Periodic minorants for the fluxonium potential φ² + 2 cos φ

A Josephson junction shunted by an inductor, at half a flux quantum, has H = 4n² + V in units of its charging energy, with V = φ² + 2 cos φ. Here n = −i d/dφ, and φ runs over the whole line. Bound the two lowest levels, E₀ and E₁.

Bounds, including those on π² and E₁ − E₀, are rounded outwards (lower ones down, upper ones up). Gaps come from the printed numbers.

Replacing the cosine by −2 leaves an oscillator of frequency 4, so E₀ ≥ 0 and E₁ ≥ 4.00. To do better, take a whole number M, put z = cos(φ/M), and keep the first J of the positive terms in φ² = M²[2(1 − z) + (1/3)(1 − z)² + (4/45)(1 − z)³ + …], for |φ| ≤ πM. Neumann cuts at ±πM only lower the levels, so in each parity the lesser of the inner level and the least V outside is a lower bound. With M = 2, V > 37.2 outside, as π² > 9.8, and J = 1 gives V ≥ 4z² − 8z + 6 inside. The inner problem's lowest even and odd states ψ have the sign of a factor G, so μₜ = ∫zᵗGψ dφ are moments of a positive measure (Handy and Bessis). Write (H − E)Gh(z) = GR, with primes for d/dz. Then ∫GRψ dφ = 0 is their recursion.
For E₀, with G = 1 and μ₀ = 1:
  R = (z² − 1)h″ + zh′ + (4z² − 8z + 6 − E)h
  4μₜ₊₂ − 8μₜ₊₁ + [(t² + 6) − E]μₜ − t(t − 1)μₜ₋₂ = 0
  μ₂ = −1.5 + 0.25E + 2μ₁
  μ₃ = −3 + 0.5E + 2.25μ₁ + 0.25Eμ₁
  μ₄ = (−28 + E² − 8μ₁ + 16Eμ₁)/16
At E = 2.76,
  h = z² + 2z + 1.2
  h′ = 2z + 2
  h″ = 2
  R = 4z⁴ − 3.96z² − 1.12z + 1.888
R is positive for −1 < z < 1, with minimum 0.084 at z ≈ 0.766. As h > 0 too, the local energy E + R/h exceeds E, and E₀ > 2.76 (Barta).
For E₁, with G = sin(φ/4) and μ₀ = 1:
  R = (z² − 1)h″ + (2z + 1)h′ + (4z² − 8z + 6.25 − E)h
  4μₜ₊₂ − 8μₜ₊₁ + [0.25(4t² + 4t + 25) − E]μₜ + tμₜ₋₁ − t(t − 1)μₜ₋₂ = 0
  μ₂ = (−25 + 4E + 32μ₁)/16
  μ₃ = (−54 + 8E + 31μ₁ + 4Eμ₁)/16
  μ₄ = (−375 − 40E + 16E² − 704μ₁ + 256Eμ₁)/256
At E = 5.31,
  h = −z⁴ + z³ + 9z² + 12.7z + 6
  h′ = −4z³ + 3z² + 18z + 12.7
  h″ = −12z² + 6z + 18
  R = −4z⁶ + 12z⁵ + 7.06z⁴ − 12.26z³ − 0.14z² + 1.338z + 0.34
R is positive for −1 < z < 1, with minimum 0.11 at z ≈ 0.603. Also h > 0, so E₁ > 5.31.

The table has the best bounds found for other M and J too, each with an exactly checked h. Diagonalization guides the choice of M, E and the highest moment, and the times leave out the lower orders run first. The gap is from E₀'s lower bound to its best upper bound, which is given below, relative to E₁ − E₀ ≈ 2.76.

M | J | highest moment in either parity | E₀ ≥ | E₁ ≥ | gap | seconds
2 | 1 | 8 | 2.96 | 5.36 | 0.049 | 0.1
2 | 2 | 12 | 3.073 | 5.75 | 0.0080 | 0.2
3 | 1 | 12 | 3.040 | 5.65 | 0.020 | 0.2
3 | 3 | 16 | 3.09437 | 5.8545 | 2.2×10⁻⁴ | 0.3
4 | 4 | 20 | 3.094966 | 5.857864 | 4.7×10⁻⁶ | 0.4
5 | 8 | 32 | 3.09497892907 | 5.8579444178 | 1.7×10⁻¹⁰ | 2

For M = 3 and J = 3 the potential is 7.2z³ + 5.4z² − 32.4z + 21.8. Moments up to z⁴, z⁸, z¹² and z¹⁶ give E₀ ≥ 2.22, 3.079, 3.09422 and 3.09437.

From above, a Gaussian of variance v, and φ times it, have the energies
  1/v + v + 2 exp(−0.5v)
  3/v + 3v + 2(1 − v) exp(−0.5v)

oscillator states of each parity | v | E₀ ≤ | E₁ ≤
1 | 1.5 | 3.112 | 6.03
4 | 1 | 3.095000 | 5.857992
12 | 1 | 3.09497892955 | 5.8579444224
45 | 0.4 | 3.09497892980 | 5.8579444227

So the best bounds put the transition energy E₁ − E₀ in [2.76296548825, 2.76296549333].